Seven strictly correlated electrons in a row of three model atoms

On a continuous line, the density ρ is a sum of normalized peaks, with weights 2 for exp(−|x|), 2.5 for exp(−2|x − 3|) and 2.5 for exp(−|x − 5|). Pairs at distance d repel with w = 1/d. V is the least mean repulsion of any plan, a joint distribution of the seven positions with density ρ.

Bounds on the repulsion are rounded outwards (lower ones down, upper ones up). Gaps come from the printed numbers.

Let N(x) be the mean number to the left of x. For falling, convex w, Seidl's plan is optimal (Colombo, De Pascale and Di Marino): draw t uniformly from (0, 1), and put the electrons where N(x) = t, t + 1, t + 2, t + 3, t + 4, t + 5 and t + 6. It keeps the count in every interval as steady as whole numbers allow. Here the electrons' territories meet at x = −0.01, 1.80, 2.84, 3.30, 4.28 and 5.24.

To bound its energy, cut t into K equal slices. Since w is convex, a pair's mean repulsion in a slice is at least w at its mean distance (Jensen), and at most the chord of w there, drawn across all distances that the positions' ranges allow (w at the least, if they are unbounded). For K = 5, with the chords from unrounded positions:
t | ranges of the positions | mean positions | repulsion ≥ | ≤
0 to 0.2 | −∞ to −1.62, −0.01 to 0.20, 1.80 to 2.17, 2.84 to 2.93, 3.30 to 3.43, 4.28 to 4.52, 5.24 to 5.46 | −2.62, 0.09, 2.00, 2.89, 3.36, 4.40, 5.35 | 11.09 | 11.92
0.2 to 0.4 | −1.62 to −0.93, 0.20 to 0.48, 2.17 to 2.42, 2.93 to 3.01, 3.43 to 3.60, 4.52 to 4.72, 5.46 to 5.75 | −1.232, 0.334, 2.306, 2.973, 3.511, 4.623, 5.599 | 11.62 | 12.05
0.4 to 0.6 | −0.93 to −0.52, 0.48 to 0.83, 2.42 to 2.60, 3.01 to 3.09, 3.60 to 3.80, 4.72 to 4.90, 5.75 to 6.15 | −0.7098, 0.6446, 2.5153, 3.0507, 3.6938, 4.8160, 5.9356 | 11.72 | 12.13
0.6 to 0.8 | −0.52 to −0.23, 0.83 to 1.30, 2.60 to 2.73, 3.09 to 3.19, 3.80 to 4.03, 4.90 to 5.06, 6.15 to 6.84 | −0.37, 1.06, 2.67, 3.14, 3.91, 4.98, 6.46 | 11.54 | 11.98
0.8 to 1 | −0.23 to −0.01, 1.30 to 1.80, 2.73 to 2.84, 3.19 to 3.30, 4.03 to 4.28, 5.06 to 5.24, 6.84 to ∞ | −0.12, 1.56, 2.79, 3.24, 4.16, 5.15, 7.84 | 11.07 | 12.00

Averaging over the slices, with the last upper bound standing for V in gap/V:
K | V ≥ | V ≤ | gap/V | time
1 | 10.9 | no bound | – | 0.02 s
2 | 11.2 | 15.4 | 37% | 0.04 s
5 | 11.408 | 12.016 | 5.3% | 0.05 s
20 | 11.449 | 11.498 | 0.43% | 0.2 s
100 | 11.4529 | 11.4566 | 0.032% | 0.8 s
500 | 11.45326 | 11.45364 | 0.0033% | 4 s

The dual certificate is the Kantorovich potential u, whose slope at x is the leftward force from the other electrons when one is at x. With u(−∞) = 0, uncertified and from unrounded positions:
x | ρ | N(x) | the others | u′ | u
−4 | 0.018 | 0.018 | 0.0, 1.8, 2.9, 3.3, 4.3, 5.3 | 0.16 | 0.93
−3 | 0.050 | 0.050 | 0.0, 1.9, 2.9, 3.3, 4.3, 5.3 | 0.24 | 1.13
−2 | 0.14 | 0.137 | 0.1, 2.1, 2.9, 3.4, 4.4, 5.4 | 0.40 | 1.43
−1 | 0.37 | 0.371 | 0.4, 2.4, 3.0, 3.6, 4.7, 5.7 | 0.74 | 1.99
0 | 1.0 | 1.012 | −4.5, 1.8, 2.8, 3.3, 4.3, 5.3 | 0.55 | 2.76
1 | 0.44 | 1.678 | −0.4, 2.7, 3.1, 3.9, 5.0, 6.4 | 0.29 | 2.97
2 | 0.54 | 2.096 | −2.4, 0.1, 2.9, 3.4, 4.4, 5.3 | 1.75 | 3.86
3 | 2.7 | 3.369 | −1.0, 0.4, 2.4, 3.6, 4.7, 5.7 | 0.68 | 7.30
4 | 0.82 | 4.772 | −0.3, 1.2, 2.7, 3.2, 5.0, 6.7 | −1.19 | 4.69
5 | 1.3 | 5.720 | −0.3, 1.1, 2.7, 3.1, 3.9, 6.5 | −1.02 | 4.05
6 | 0.47 | 6.535 | −0.6, 0.7, 2.5, 3.1, 3.7, 4.8 | −1.21 | 2.58
7 | 0.17 | 6.829 | −0.2, 1.4, 2.8, 3.2, 4.1, 5.1 | −0.57 | 1.74
8 | 0.063 | 6.937 | −0.1, 1.7, 2.8, 3.3, 4.2, 5.2 | −0.32 | 1.32
9 | 0.023 | 6.977 | 0.0, 1.7, 2.8, 3.3, 4.3, 5.2 | −0.20 | 1.06

Moving the peaks, with their shapes fixed (K = 200):
centres | V ≥ | V ≤
0, 1.5, 2.5 | 17.8085 | 17.8103
0, 2.25, 3.75 | 13.9535 | 13.9550
0, 4.5, 7.5 | 8.7100 | 8.7112
0, 6, 10 | 7.3732 | 7.3744